Temple and Schur bounds for Fe₄ as a cubane

Sites 1, 3 are Fe²⁺ (s = 2); sites 2, 4 are Fe³⁺ (s = 5/2). H = Σ J Sᵢ·Sⱼ over 6 bonds (model values, cm⁻¹):
J = 60 on 2–4
J = 10 on 1–2, 2–3, 3–4
J = 8 on 1–4
J = 3 on 1–3
Bound E(S), the lowest energy of total spin S, and find the ground state's spin.

Bounds are rounded outwards (lower ones down, upper ones up), and the squared elements w and the terms of Schur's sum are rounded up. Errors and differences come from the printed numbers.

With S(…) summing spins, H is H₀ = 3 S₁·S₃ + 60 S₂·S₄ + 10 S(1,3)·S(2,4) plus V = −2 S₁·S₄. If S(1,3) and S(2,4) have spins a and b, H₀ has Kambe's levels ε = −3.5 a(a+1) + 25 b(b+1) + 5 S(S+1) − 543. Also −2 S₁·S₄ ≥ −2×2×(5/2) = −10.

By Weyl, a sector's nth level is at least its nth ε − 10; ρ is this bound for n = 2. Its first Kambe state has ⟨H⟩ = η ≥ E, where each bond of V adds J × projection factors × the dot product of the groups it joins. V's squared elements w to other states follow from 6j symbols, and only nonzero ones are listed. Temple gives E ≥ η − Σw/(ρ − η) if η < ρ. The Schur complement gives E ≥ L if L < ρ and Σ w/(ε − 10 − L) ≤ η − L.

S = 0, 5 multiplets: (a, b) = (0, 0) at ε = −543, (1, 1) at −500, (2, 2) at −414, (3, 3) at −285, …
  η = −543 + 0 = −543, and ρ = −510.
  To (1, 1) at −500: w = 2²×35/2 = 70
  Temple: E ≥ −543 − 70/33 ≥ −545.13.
  Schur: L = −545.01 works, as 70/35.01 ≤ 1.9995 ≤ 2.01.

S = 1, 13 multiplets: (a, b) = (1, 0) at ε = −540, (2, 1) at −504, (1, 1) at −490, (0, 1) at −483, …
  η = −540 + 0 = −540, and ρ = −514.
  To (2, 1) at −504: w = 2²×245/24 < 40.84
  To (1, 1) at −490: w = 2²×35/24 < 5.834
  To (0, 1) at −483: w = 2²×35/6 < 23.34
  Temple: E ≥ −540 − 70.014/26 ≥ −542.70.
  Schur: L = −542.07 works, as 40.84/28.07 + 5.834/42.07 + 23.34/49.07 ≤ 1.455 + 0.139 + 0.476 = 2.07 ≤ 2.07.

S = 2, 18 multiplets: (a, b) = (2, 0) at ε = −534, (3, 1) at −505, (2, 1) at −484, (1, 1) at −470, …
  η = −534 + 0 = −534, and ρ = −515.
  To (3, 1) at −505: w = 2²×7 = 28
  To (2, 1) at −484: w = 2²×35/8 = 17.5
  To (1, 1) at −470: w = 2²×49/8 = 24.5
  Temple: E ≥ −534 − 70/19 ≥ −537.69.
  Schur: L = −536.18 works, as 28/21.18 + 17.5/42.18 + 24.5/56.18 ≤ 1.323 + 0.415 + 0.437 = 2.175 ≤ 2.18.

Diagonalization certifies −544.54825 ≤ E(0) ≤ −544.54824. Errors from that upper end, relative to η − E ≈ −543 + 544.54824 = 1.54824, with Schur and Ritz keeping the lowest Kambe states exactly:
  Weyl: ≥ −553 (546%)
  Temple: ≥ −545.13 (38%)
  1 state: ≥ −545.01 (30%), ≤ −543 (100%)
  2 states: ≥ −544.5495 (0.081%), ≤ −544.537 (0.73%)
  3 states: ≥ −544.54825 (<0.01%), ≤ −544.54823 (<0.01%)
Second-order perturbation theory, −543 − 70/43 ≈ −544.628, is too low by 5.2% of η − E.

For other spins Weyl gives E(3) ≥ −535 from (3, 0), E(4) ≥ −523 from (4, 0), E(5) ≥ −423 from (4, 1), and no less for the rest. So S = 0 is lowest, by between −542.07 + 544.54824 = 2.47824 and −540 + 544.54825 = 4.54825 cm⁻¹.